Saturation field of competing exchange on a four-coordinated cubic net, J = (−1, 1)

Spins 1/2 sit on an infinite four-coordinated cubic net. Its 3D cell has twelve sites (A1 to A12), and A3(0,−1,0) is A3 shifted by (0,−1,0) cells. Each cell's 24 bonds form two symmetry classes:
class 1, J₁ = −1: A1–A2, A1–A3(0,−1,0), A2–A3, A4–A7, A4–A9(−1,0,0), A5–A8, A5–A10, A6–A11, A6–A12(0,0,1), A7–A9, A8–A10(−1,−1,−1), A11–A12 (making chains)
class 2, J₂ = 1: A1–A5, A1–A5(−1,0,−1), A2–A6, A2–A6(0,−1,−1), A3–A4, A3–A4(1,1,0), A7–A11, A7–A11(1,0,1), A8–A9, A8–A9(0,−1,−1), A10–A12(2,0,1), A10–A12(1,−1,1) (making chains)
H = Σ J Sᵢ·Sⱼ − h Σ Sᶻᵢ counts each bond once, with ħ = 1. Bound h*, the least h at which the fully polarized state is a ground state.

Bounds are rounded outwards (lower ones down, upper ones up), and a tiny safety margin can shift even round values. Gaps and percentages come from the printed bounds.

Let p₁, p₂ average the singlet projector Π = 1/4 − S·S by class, and n average ν = 1/2 − Sᶻ. A cell's energy exceeds the polarized state's by 12p₁ − 12p₂ + 12hn. Since 0 ≤ Πᵢⱼ ≤ νᵢ + νⱼ, and the antiferromagnetic couplings sum to 2 at A1, h* ≤ 2.

Give a magnon, or one flipped spin, the amplitudes u = 0, −3, −4, 5, −3, 3, 3, −6, 6, −5, 0, 4 on A1, A2, A3, A4, A5, A6, A7, A8, A9, A10, A11, A12 in every cell. A bond's Π is then (Δu)²/2, and by class Σ(Δu)² is 4 × 1² + 2 × 2² + 4 × 3² + 2 × 4² = 80 and 4 × 3² + 2 × 6² + 4 × 9² + 2 × 12² = 720. So h* ≥ (−80 + 720)/(2 × 190) = 32/19 > 1.684.

Each of these optimized states lies below the polarized one for h under its entry, by interval arithmetic.
state | h* ≥
one magnon, with Bloch phases (13°, 13°, 14°) per cell | 1.716
twelve unentangled spins, repeated by (1,0,0) (0,1,0) (0,0,1), with n = 0.05 | 1.587
two 12-site clusters, repeated by (1,1,2) (1,0,0) (0,1,0), with n = 0.08 | 1.588
two 12-site clusters joined by four 4-site and four 2-site gates, repeated by (1,1,2) (1,0,0) (0,1,0), with n = 0.10 | 1.590
A search for compact bound states of two, three or four magnons found none that beats one magnon.

Spread the coefficients of 12p₁ − 12p₂ + 12hn over a cluster to make an operator W, perhaps with added terms whose weights cancel over equivalent places. If W ≥ 0, then summing its symmetry copies shows that no state lies below the polarized one, so h* ≤ h. Here are six of 50 clusters tried with tuned weights, each the best trade-off of bound and simplicity in its size range, except V, picked as a weaker contrast:
I, a hexagon: A1, A5, A8, A9, A4(1,0,0), A3(0,−1,0)
II, a class-1 bond with four of its six neighbours and two further sites: A1, A2, A5(−1,0,−1), A6(0,−1,−1), A5, A6, A12(0,−1,0), A10(−1,0,−1)
III, a class-1 bond with four of its six neighbours and four further sites: A1, A2, A5(−1,0,−1), A6(0,−1,−1), A3, A3(0,−1,0), A12(0,−1,0), A10(−1,0,−1), A4, A4(1,0,0)
IV, a hexagon with six of its twelve neighbours: A1, A5, A8, A9, A4(1,0,0), A3(0,−1,0), A2, A7, A10, A2(0,−1,0), A7(1,0,0), A10(−1,−1,−1)
V, an octagon with four of its 16 neighbours: A1, A2, A6, A11, A7(−1,0,−1), A9(−1,0,−1), A8(−1,0,−1), A5(−1,0,−1), A3, A12, A4(0,0,−1), A10(−1,0,−1)
VI, a class-1 bond with its six neighbours and six further sites: A1, A2, A5(−1,0,−1), A6(0,−1,−1), A3, A3(0,−1,0), A5, A6, A12(0,−1,0), A10(−1,0,−1), A4, A4(1,0,0), A8, A11
The table has the best h at which a search by Newton's method certified each, to 0.001, with the number of free weights in brackets.
cluster | sites | equal weights | tuned weights | added pair terms | added three-site terms | gap relative to 1.716 | seconds
I | 6 | 1.733 | none free | none free | none free | 0.99% | 0.2
II | 8 | 2.300 | 1.733 (6) | 1.733 (18) | 1.733 (45) | 0.99% | 1
III | 10 | 1.903 | 1.733 (8) | 1.733 (28) | 1.733 (76) | 0.99% | 9
IV | 12 | 3.186 | 1.733 (2) | 1.733 (6) | not run | 0.99% | 9
V | 12 | 2.726 | 2.001 (3) | 2.001 (7) | not run | 17% | 5
VI | 14 | 2.473 | 1.733 (12) | 1.733 (62) | not run | 0.99% | 65

At h = 1.74, number the sites of I from 1 to 6 and share out these weights evenly:
Π, class 1, total 12: 12 over 1–6, 2–3, 4–5
Π, class 2, total −12: −12 over 1–2, 3–4, 5–6
ν, total 20.88: 20.88 over 1, 2, 3, 4, 5, 6
With 1 to 6 flipped spins, W's lowest levels are 0.016, 0.33, 0.64, 7.3, 14, 21. Interval Cholesky factorization proves W ≥ 0.015 outside the polarized state, where it vanishes, so h* ≤ 1.74. The table's 1.733 comes from a separate certificate at that h, with equal weights.

The best upper bound is the table's entry for I with equal weights, whose certificate isn't printed. So 1.716 ≤ h* ≤ 1.733. Cluster I closes 94% of the distance from 2 to 1.716. No state tried beats the single magnon's 1.716, but the bounds leave room for one.